Ground-state bootstrap of a loop of three Josephson junctions

Superconducting islands 1 and 2 and the ground, 0, are joined by the junctions 1–0, 1–2 (area 2, flux phase π) and 2–0. A junction of the default area, 1, has capacitance C and Josephson energy 15, in units of e²/2C. A further capacitance C joins each of 1–0 and 2–0. H = 4nᵀc⁻¹n + V, where c is the capacitance matrix in units of C, nⱼ = −i ∂/∂φⱼ counts Cooper pairs, with no cut-off, and
  V = −15 cos φ₁ − 15 cos φ₂ + 30 cos(φ₁ − φ₂).
Bound the ground energy E₀ on both sides.

Bounds, including derived ones, are rounded outwards (lower ones down, upper ones up). Gaps and growth factors come from the printed numbers.

Here c = [4, −2; −2, 4], so the charging energy is (4n₁² + 4n₁n₂ + 4n₂²)/3. The ground state is invariant under (φ₁, φ₂) → (−φ₁, −φ₂) and (φ₁, φ₂) → (φ₂, φ₁). For an angle θ, write i[H, θ] = 2κm with [θ, m] = i, and V′ = i[m, V]. The stationarity of m sin tθ is the recursion 2κt⟨m cos tθ m⟩ = ⟨V′ sin tθ⟩ − ½κt³⟨cos tθ⟩. For instance, at t = 1:
  θ = φ₁: κ = 4/3, m = n₁ + 0.5n₂, V′ = 15 sin φ₁ + 7.5 sin φ₂ − 15 sin(φ₁ − φ₂)
    ⟨m cos θ m⟩ = (90 − 8⟨cos φ₁⟩ − 90⟨cos φ₂⟩ − 90⟨cos 2φ₁⟩ − 45⟨cos(φ₁ + φ₂)⟩ + 45⟨cos(φ₁ − φ₂)⟩ + 90⟨cos(2φ₁ − φ₂)⟩)/32
  θ = φ₁ − φ₂: κ = 4/3, m = 0.5n₁ − 0.5n₂, V′ = 7.5 sin φ₁ − 7.5 sin φ₂ − 30 sin(φ₁ − φ₂)
    ⟨m cos θ m⟩ = (−180 + 45⟨cos φ₁⟩ + 45⟨cos φ₂⟩ − 8⟨cos(φ₁ − φ₂)⟩ − 45⟨cos(2φ₁ − φ₂)⟩ − 45⟨cos(φ₁ − 2φ₂)⟩ + 180⟨cos(2φ₁ − 2φ₂)⟩)/32

For a real periodic F, H is the local energy ε = (H exp F)/exp F plus a positive form in the operators ∂ⱼ − ∂ⱼF. Take
  F = 1.56 cos φ₁ + 1.56 cos φ₂ − 3.22 cos(φ₁ − φ₂)
  ∂₁F = −1.56 sin φ₁ + 3.22 sin(φ₁ − φ₂)
  ∂₂F = −1.56 sin φ₂ − 3.22 sin(φ₁ − φ₂)
  ε = (−38089 − 35892 cos φ₁ − 35892 cos φ₂ + 6084 cos 2φ₁ + 6084 cos(φ₁ + φ₂) + 90316 cos(φ₁ − φ₂) + 6084 cos 2φ₂ − 12558 cos(2φ₁ − φ₂) − 12558 cos(φ₁ − 2φ₂) + 25921 cos(2φ₁ − 2φ₂))/3750
A sum of squares proves ε ≥ −29.1, so E₀ ≥ −29.1.

At level L, an operator O combines products of up to L of V's exponentials, and of up to L − 1 with one nⱼ. Every state has ⟨O†O⟩ ≥ 0, and the ground state is stationary and has ⟨O†[H, O]⟩ ≥ 0 too. The least and greatest ⟨H⟩ that they allow bound E₀, by exactly checked semidefinite duals. The gap is from the lower bound to the best trial energy, relative to the zero-point energy, E₀ − min V ≈ 5.86.

L | operators | lower, from ⟨O†O⟩ alone | lower | upper | gap | seconds
1 | 9 | −29.27 | −28.85 | none | 0.16 | 0.1
2 | 33 | −27.99 | −27.910 | −26.99 | 0.0036 | 0.2
3 | 75 | −27.905 | −27.888980 | −27.66 | 1.1×10⁻⁵ | 1

Trial states give E₀ ≤ −25.14 (a product state) and E₀ ≤ −27.888914 (all |nⱼ| ≤ 15). The bootstrap's upper bound can't pass about −27.77, the ground energy with n shifted by (0, 0.5), whose commutators are the same. With constraints left out at level 2:

restriction | lower | distance from the best trial energy grows by
only multiples of one term's angle | −27.940 | ×2.4
⟨O†[H, O]⟩ ≥ 0 only at level 1, stationarity kept | −27.983 | ×4.5
no product of two exponentials | −28.04 | ×7.2
no new operator uses φ₁ or φ₂ | −28.40 | ×24
no new operator uses φ₁ − φ₂ | −27.963 | ×3.5

The constraints bound other means too. The last two columns are uncertified.

mean of | certified at level 2, with ⟨H⟩ ≤ the trial energy | an optimum of ⟨O†O⟩ ≥ 0 at level 1 | product state
cos φ₁ | [0.178, 0.195] | 0.23 | 0.25
cos(φ₁ − φ₂) | [−0.8361, −0.8267] | −0.81 | −0.73
n₁² | [1.659, 1.724] | 1.41 | 1.55
n₁n₂ | [−1.411, −1.369] | −1.24 | 0 within 10⁻⁴

O = −sin φ₁ + sin φ₂ − 0.4 sin(φ₁ − φ₂) has zero mean, ⟨O[H, O]⟩ ≤ 1.178 and ⟨O²⟩ ≥ 3.128, so E₁ − E₀ ≤ 0.377 (diagonalization gives 0.264). With a flux phase of 0 on junction 1–2 instead, level 2 and a trial state put E₀ in [−51.29586, −51.29562], lower by at least 23.4. With a flux phase of π/2 on junction 1–2 instead, level 2 and a trial state put E₀ in [−44.69569, −44.69554], lower by at least 16.8. The harmonic approximation min V + ½Σω, with min V ≈ −33.75 and ω ≈ 3.87, 8.66, gives −27.485, which is provably too high.